Handy–Bessis bounds for a planar rotor in the potential −12 cos 3φ + 2 cos 4φ

A planar rotor has H = n² + V in units of its rotational constant, with V = −12 cos 3φ + 2 cos 4φ and n = −i d/dφ on functions of period 2π. V has local minima of −13.2 at φ ≈ ±2.15; a local minimum of −10.0 at φ = 0; local maxima of 11.3 at φ ≈ ±1.12; a local maximum of 14.0 at φ = π. Bound the lowest level, E₀.

Bounds, including derived ones, are rounded outwards (lower ones down, upper ones up). Widths come from the printed numbers, and keep two significant digits.

The lowest state has no node, so cₜ = ∫ψ cos tφ dφ are the moments of a positive measure. For a test function h, (H − E)h = R with
  R = −h″ + (−12 cos 3φ + 2 cos 4φ − E)h.
At E = E₀, ∫Rψ dφ = 0. Taking h = cos tφ gives
  cₜ₊₄ − 6cₜ₊₃ + [t² − E]cₜ − 6cₜ₋₃ + cₜ₋₄ = 0
With c₀ = 1, in terms of E, c₁, c₂ and c₃,
  c₄ = 0.5E + 6c₃
  c₅ = 3E − c₁ + Ec₁ + 6c₂ + 35c₃
  c₆ = 18E + 6Ec₁ + 31c₂ + Ec₂ + 210c₃
  c₇ = 6 + 108E − c₁ + 36Ec₁ + 186c₂ + 6Ec₂ + 1251c₃ + Ec₃
  c₈ = 35 + 640E + 0.5E² + 216Ec₁ + 1116c₂ + 36Ec₂ + 7410c₃ + 12Ec₃

Their Toeplitz matrix must be positive. Where that fails, some h has R > 0, which the integral above forbids at E₀. At E = −6.8,
  h = 8 + 5.5 cos φ + 3.7 cos 2φ + 6 cos 3φ + cos 4φ + cos 5φ + cos 6φ
  h″ = −5.5 cos φ − 14.8 cos 2φ − 54 cos 3φ − 16 cos 4φ − 25 cos 5φ − 36 cos 6φ
  R = 19.4 + 21.7 cos φ + 5.66 cos 2φ − 1.7 cos 3φ + 5.8 cos 4φ + 15.1 cos 5φ + 10.5 cos 6φ − 5 cos 8φ − 5 cos 9φ + cos 10φ
R is positive, with minimum 0.51 at φ ≈ ±1.67. As h > 0 too, the local energy E + R/h exceeds E, and E₀ > −6.8 (Barta).
At E = −5.3,
  h = −420 + 1000 cos φ + 700 cos 2φ − 500 cos 3φ + 330 cos 4φ + 100 cos 5φ − 100 cos 6φ + 50 cos 7φ + cos 8φ
  h″ = −1000 cos φ − 2800 cos 2φ + 4500 cos 3φ − 5280 cos 4φ − 2500 cos 5φ + 3600 cos 6φ − 2450 cos 7φ − 64 cos 8φ
  R = 1104 − 280 cos φ + 510 cos 2φ − 460 cos 3φ − 110 cos 4φ − 176 cos 5φ − 430 cos 6φ + 235 cos 7φ − 200.7 cos 8φ + 700 cos 9φ − 400 cos 10φ + 44 cos 11φ + cos 12φ
R is positive, with minimum 16 at φ ≈ ±1.82. Here h changes sign at φ ≈ ±1.10. Kept only where h < 0, so that hR < 0, the test function is a trial state of energy below E, so E₀ < −5.3.
The table has the best bounds found as more moments are used, each with an exactly checked h. Diagonalization guides the search for E. The interval's width is relative to the first excitation energy, E₁ − E₀ ≈ 0.0758.

moments up to | largest parity block | E₀ | width | seconds
harmonic 4 | 3 | [−13.223, 14.050] | 360 | 0.02
harmonic 6 | 4 | [−12.542, 11.080] | 310 | 0.02
harmonic 8 | 5 | [−8.845, −0.018] | 120 | 0.02
harmonic 10 | 6 | [−6.542, −4.168] | 31 | 0.03
harmonic 12 | 7 | [−6.344, −5.476] | 11 | 0.03
harmonic 14 | 8 | [−5.962, −5.898] | 0.84 | 0.04
harmonic 16 | 9 | [−5.942, −5.918] | 0.32 | 0.05
harmonic 20 | 11 | [−5.92971, −5.92954] | 0.0022 | 0.09
harmonic 24 | 13 | [−5.92962531, −5.92962462] | 9.1×10⁻⁶ | 0.1
harmonic 28 | 15 | [−5.9296249719, −5.9296249632] | 1.1×10⁻⁷ | 0.1

E₀ is concave in the coefficient of cos 3φ in V, with slope ⟨cos 3φ⟩. The same method gives E₀ ≥ −5.971356732 at −12.06 and E₀ ≥ −5.887942452 at −11.94. The chords to E₀ ≤ −5.9296249632 at −12 put ⟨cos 3φ⟩ in [0.69470, 0.69553], and diagonalization gives 0.69512.

Let E* be the lowest level for V = −12 cos 3φ + cos 4φ. With test functions h,
  R = −h″ + (−12 cos 3φ + cos 4φ − E)h
  0.5cₜ₊₄ − 6cₜ₊₃ + [t² − E]cₜ − 6cₜ₋₃ + 0.5cₜ₋₄ = 0
  c₄ = E + 12c₃
  c₅ = 12E − 2c₁ + 2Ec₁ + 12c₂ + 143c₃
  c₆ = 144E − 12c₁ + 24Ec₁ + 135c₂ + 2Ec₂ + 1716c₃
At E = −6.3,
  h = 7.9 + 1.3 cos φ + 5 cos 3φ − 0.6 cos 4φ + cos 6φ
  h″ = −1.3 cos φ − 45 cos 3φ + 9.6 cos 4φ − 36 cos 6φ
  R = 19.47 + 15.59 cos φ − 7.3 cos 2φ − 23.65 cos 3φ − 13.28 cos 4φ + 0.65 cos 5φ + 12.3 cos 6φ + 6.1 cos 7φ − 0.3 cos 8φ − 6 cos 9φ + 0.5 cos 10φ
R is positive, with minimum 0.36 at φ ≈ ±1.56. Also h > 0, so E* > −6.3.
Moments up to harmonic 28 put E* in [−5.5992072206, −5.5992072147], and E* − E₀ in [0.3304177426, 0.3304177572].